Weighted cluster bounds for the attractive Hubbard model on the diamond-decorated square lattice at n = 1

Spin-½ electrons move on an infinite two-dimensional lattice with sites A, B, C, D and E in each cell. Each cell's bonds, with the far end's cell offset in brackets, are A–B, A–C, A–D, A–E, B–A(1,0), C–A(1,0), D–A(0,1), E–A(0,1). Coordination numbers are 8 for A, and 2 for B, C, D and E.

  H = −Σ_bonds t T_ij + Σ_sites (U/2) q_i²,

with T_ij = Σ_σ (c†_iσ c_jσ + h.c.) and q_i = n_i − 1. Here t = 1 and U = −6. There is n = 1 electron per site, and e is the ground-state energy per site. How well do clusters of 2 to 9 sites, and stars, bound e from below?

Bounds are rounded outwards (lower ones down, upper ones up), and levels are rounded down unless marked “about”. Unless stated otherwise, gaps and percentages come from the printed numbers.

Single bonds. Sharing each site's terms equally among its bonds writes H as a sum of two-site operators h.
  8 per cell (1 = A, 2 = B): h = −T_12 − 0.375 q_1² − 1.5 q_2². Its covalent and even ionic singlets form [[0, −2], [−2, −1.875]]. With N = 0 to 4 electrons the lowest levels are −1.875, −0.9375 − 0.0625√337 ≥ −2.0849, −0.9375 − 0.0625√1249 ≥ −3.1464, −0.9375 − 0.0625√337 ≥ −2.0849 and −1.875.
The minima add, so e ≥ 8 × (−3.1464)/5 ≥ −5.0343.

Stars. Give each site its own terms and half of each of its bonds. Its neighbours then enter through a single orbital 2, with hopping ½√(Σt²).
  A: Σt² = 8 × 1², so h = −√2 T_12 − 3 q_1², with lowest levels −3, −1.5 − 0.5√17 ≥ −3.5616, −1.5 − 0.5√41 ≥ −4.7016, −1.5 − 0.5√17 ≥ −3.5616 and −3 for N = 0 to 4.
  B, C, D and E: Σt² = 2 × 1², so h = −√0.5 T_12 − 3 q_1², with lowest levels −3, −1.5 − 0.5√11 ≥ −3.1584, −1.5 − 0.5√17 ≥ −3.5616, −1.5 − 0.5√11 ≥ −3.1584 and −3 for N = 0 to 4.
So e ≥ [−4.7016 + 4 × (−3.5616)]/5 = −3.7896.

Upper bounds come from trial states. Uncorrelated sites, filled at random so as to minimize just the on-site terms, have energy −3. A BCS state (on-site pair amplitudes up to 0.46) gives e ≤ −3.4686. Separate strips holding 7/8 of the bonds, in matrix-product states of bond dimension 50, give e ≤ −3.4314. A gap is the distance from a lower bound to −3.4686, relative to the energy −3 + 3.4686 = 0.4686 gained over the uncorrelated sites.

Anderson's clusters. Averaging a ground state over the lattice's symmetries keeps its energy and gives equivalent terms equal means. The equivalent sites are B ~ C ~ D ~ E. So if a cluster operator h has the same total coefficient, for each type of term, as one cell of H, then 5e = ⟨h⟩, which is at least the lowest level λ of h over all sectors of particle number and Sᶻ. Particle–hole symmetry makes a chemical potential unnecessary. A cluster's means refer to the lowest state of h, or to a mixture if there are several. The table gives the lower bound on e when each total is shared equally, and when the shares are optimized. Sites are named by position, so B10 is site B of cell (1,0).
row | sites | shape | bonds | largest sector | equal weights | optimized | gap | seconds
(a) | A00 B00 C00 | path | 2 | 9 | −4.3613 | −4.3613 | 191% | <0.1
(b) | A00 B00 A10 | path | 2 | 9 | −4.2028 | −4.2028 | 157% | <0.1
(c) | A00 B00 C00 A10 | 4-ring | 4 | 36 | −3.8707 | −3.8707 | 86% | <0.1
(d) | A00 B00 C00 D00 A10 | 4-ring, one dangling site | 5 | 100 | −3.9162 | −3.8231 | 76% | 0.1
(e) | A00 B00 C00 D00 E00 A01 | 4-ring, two dangling sites | 6 | 400 | −3.8822 | −3.7795 | 66% | 0.3
(f) | A00 B00 C00 D00 A01 A10 | 4-ring, two dangling sites | 6 | 400 | −3.9088 | −3.8138 | 74% | 0.4
(g) | A00 B00 C00 D00 E00 A01 A10 | two 4-rings | 8 | 1225 | −3.7884 | −3.7216 | 54% | 0.7
(h) | A00 B00 C00 D00 E00 A01 B01 A10 | two 4-rings, one dangling site | 9 | 4900 | −3.8072 | −3.7207 | 54% | 4
(i) | A01 B01 C01 A10 D10 E10 A11 B11 | two 4-rings, one dangling site | 9 | 4900 | −3.7985 | −3.6860 | 46% | 4
(j) | A00 B00 C00 D00 E00 A01 B01 C01 A10 | two 4-rings, two dangling sites | 10 | 15876 | −3.7985 | −3.7135 | 52% | 29
With equal weights (d), (e), (f), (h), (i) and (j) each lose to some smaller cluster. Optimized, (e) with 6 sites beats every equal-weight row.

Number the sites as listed, from 1. Row (d) has bonds 12 13 14 25 35. Its optimized weights round to
  h = −4.14(T_12 + T_13)/2 − 0.47 T_14 − 3.39(T_25 + T_35)/2 − 2.43 q_1² − 0.57 q_5² − 12.07(q_2² + q_3²)/2 + 0.07 q_4².
With 0, 1, 2, … electrons the lowest levels are about −15.00, −15.85, −18.60, −18.76, −19.115, −19.117, −19.115, −18.76, −18.60, −15.85, −15.00. The proved minimum gives e ≥ −19.1172/5 ≥ −3.8235. A separate certificate, not shown, has less rounded coefficients, and its own minimum over all particle numbers gives −3.8231.

Row (e) has bonds 12 13 14 15 46 56. Its optimized weights round to
  h = −1.49(T_12 + T_13)/2 − 4(T_14 + T_15)/2 − 2.51(T_46 + T_56)/2 − 3.03 q_1² + 0.03 q_6² − 1.2(q_2² + q_3²)/2 − 10.8(q_4² + q_5²)/2.
The levels are about −15.00, −15.87, −18.24, −18.47, −18.897, −18.57, −18.897, −18.57, −18.897, −18.47, −18.24, −15.87, −15.00. The proved minimum gives e ≥ −18.8972/5 ≥ −3.7795.

Row (i) has bonds 12 13 27 37 45 46 57 67 78. In its certificate, h is the sum over rows of the coefficient times the average of the operators.
operators | equal share | mean at equal shares (uncertified) | optimized coefficient, rounded
T_ij, total −8:
  T_12, T_13, T_45, T_46 | 4/9 | 0.95 | −1.98
  T_27, T_37, T_57, T_67 | 4/9 | 0.59 | −5.23
  T_78 | 1/9 | 1.03 | −0.79
q_i² on A, total −3:
  q_1², q_4² | 2/3 | 0.79 | 0.32
  q_7² | 1/3 | 0.71 | −3.32
q_i² on B, C, D and E, total −12:
  q_2², q_3², q_5², q_6² | 4/5 | 0.85 | −11.12
  q_8² | 1/5 | 0.88 | −0.88
The levels are about −15.00, −15.53, −17.70, −18.04, −18.36, −18.429, −18.430, −18.429, −18.430, −18.429, −18.430, −18.429, −18.36, −18.04, −17.70, −15.53, −15.00. The proved minimum gives e ≥ −18.4298/5 ≥ −3.6860. Equal weights let ⟨T_78⟩ exceed ⟨T_27⟩ by 0.44, and the optimum brings both to about 0.72.

Reweighting (i) gains 0.1125, or 34% of its gap at equal weights. By the unrounded bounds of separate runs, reweighting only T_ij gives 27% of that gain and only q_i² gives 10%.

The gap 0.2174 of (i) splits among the terms of H by the difference of their uncertified means:
term | coefficient per site | mean in the bound | in the best trial state | part of the gap
T_ij | −1.6 | 0.7236 | 0.5162 | 0.332
q_i² on A | −0.6 | 0.7253 | 0.7230 | 0.001
q_i² on B, C, D and E | −2.4 | 0.8721 | 0.9204 | −0.116

Result: −3.6860 ≤ e ≤ −3.4686, a gap of 46%. The lower bound comes from row (i), as worked above.